The spinless Salpeter equation for a particle of mass 0.5 in a spiked oscillator

In the continuum in three dimensions (ħ = c = 1), H = √(p² + 0.25) + V(r), with V = r² + 100/√r. Bound the lowest level E for ℓ = 0, 1 and 2. Gaps are relative to the kinetic energy, without the rest mass.

Bounds are rounded outwards (lower ones down, upper ones up). Gaps come from the printed numbers.

Two local substitutes for the root give lower bounds. One is Herbst's inequality, which in the sector ℓ is |p| ≥ C/r with C = 2Γ(ℓ/2 + 1)²/Γ(ℓ/2 + ½)². It's applied after √(p² + 0.25) ≥ s|p| + 0.5√(1 − s²) for any s in [0, 1]. The other uses that the square root is operator monotone: for any φ(r), 0.25 + p² ≥ M = 0.25 + φ′ + (2ℓ + 2)φ/r − φ², so H ≥ V + √M if M ≥ 0. From above, the root lies below each tangent (0.25 + p² + μ²)/(2μ), which gives a Schrödinger operator, and Ritz's method can take it exactly in momentum space. All bounds are proved in interval arithmetic. Brackets show the gap to the best bound on the other side.

For ℓ = 0, where the kinetic energy is about 0.646 (uncertified):
- With C = 2/π and s = 0.33, V + 0.33C/r ≥ 65.7211, with its minimum at r ≈ 3.6, and the mass adds about 0.4720, so E ≥ 66.19 (186%).
- φ = 11r/(100 + r²) gives M = 0.25 + 33/(100 + r²) − 143r²/(100 + r²)² and E ≥ 66.29 (171%), tightest at r ≈ 3.6.
- The best φ solves a Klein–Gordon problem: a validated node count shows 0.25 + p² ≥ max(66.919 − V, 0)², so E ≥ 66.919 (73%).
- The nonrelativistic tangent μ = 0.5 adds 0.5 to the level of p² + V, at most 67.2567, so E ≤ 67.757 (130%).
- The tangent μ = 1.22 adds about 0.7125 to the level of p²/2.44 + V, at most 66.6804, so E ≤ 67.393 (73%).
- The radial function e^(−0.44r) has ⟨V⟩ ≈ 77.8475 and ⟨p²⟩ = 0.1936, so Jensen's inequality would put its kinetic term below 0.6661. Its momentum density, ∝ p²/(p² + 0.1936)⁴, gives about 0.6451, so E ≤ 78.493 (1790%).
- Polynomials of 4, 6 and 8 terms times e^(−2.5r) give E ≤ 73.607, 67.799 and 67.470 (1.8 s).
So 66.919 ≤ E ≤ 67.393, a gap of 73%.

For ℓ = 1, where the kinetic energy is about 0.743 (uncertified):
- With C = π/2 and s = 0.66, V + 0.66C/r ≥ 65.9486, with its minimum at r ≈ 3.6, and the mass adds about 0.3756, so E ≥ 66.32 (153%).
- φ = 13r/(100 + r²) gives M = 0.25 + 65/(100 + r²) − 195r²/(100 + r²)² and E ≥ 66.45 (135%), tightest at r ≈ 3.6.
- The best φ gives E ≥ 67.078 (51%).
- The nonrelativistic tangent μ = 0.5 adds 0.5 to the level of p² + V, at most 67.4139, so E ≤ 67.914 (113%).
- The tangent μ = 1.3 adds about 0.7462 to the level of p²/2.6 + V, at most 66.7083, so E ≤ 67.455 (51%).
- The radial function r e^(−0.71r) has ⟨V⟩ ≈ 72.6314 and ⟨p²⟩ = 0.5041, so Jensen's inequality would put its kinetic term below 0.8684. Its momentum density, ∝ p⁴/(p² + 0.5041)⁶, gives about 0.8322, so E ≤ 73.464 (859%).
- Polynomials of 4, 6 and 8 terms times r e^(−3r) give E ≤ 72.679, 67.777 and 67.511 (1.6 s).
So 67.078 ≤ E ≤ 67.455, a gap of 51%.

For ℓ = 2, where the kinetic energy is about 0.897 (uncertified):
- With C = 8/π and s = 0.82, V + 0.82C/r ≥ 66.2369, with its minimum at r ≈ 3.7, and the mass adds about 0.2862, so E ≥ 66.52 (117%).
- φ = 9r/(25 + r²) gives M = 0.25 + 63/(25 + r²) − 99r²/(25 + r²)² and E ≥ 66.661 (101%), tightest at r ≈ 3.7.
- The best φ gives E ≥ 67.282 (32%).
- The nonrelativistic tangent μ = 0.5 adds 0.5 to the level of p² + V, at most 67.7237, so E ≤ 68.224 (105%).
- The tangent μ = 1.44 adds about 0.8068 to the level of p²/2.88 + V, at most 66.7604, so E ≤ 67.568 (32%).
- The radial function r² e^(−0.98r) has ⟨V⟩ ≈ 70.5550 and ⟨p²⟩ = 0.9604, so Jensen's inequality would put its kinetic term below 1.1002. Its momentum density, ∝ p⁶/(p² + 0.9604)⁸, gives about 1.0535, so E ≤ 71.609 (482%).
- Polynomials of 4, 6 and 8 terms times r² e^(−3r) give E ≤ 69.791, 67.847 and 67.602 (1.6 s).
So 67.282 ≤ E ≤ 67.568, a gap of 32%.

These bounds don't separate ℓ = 0 from ℓ = 1.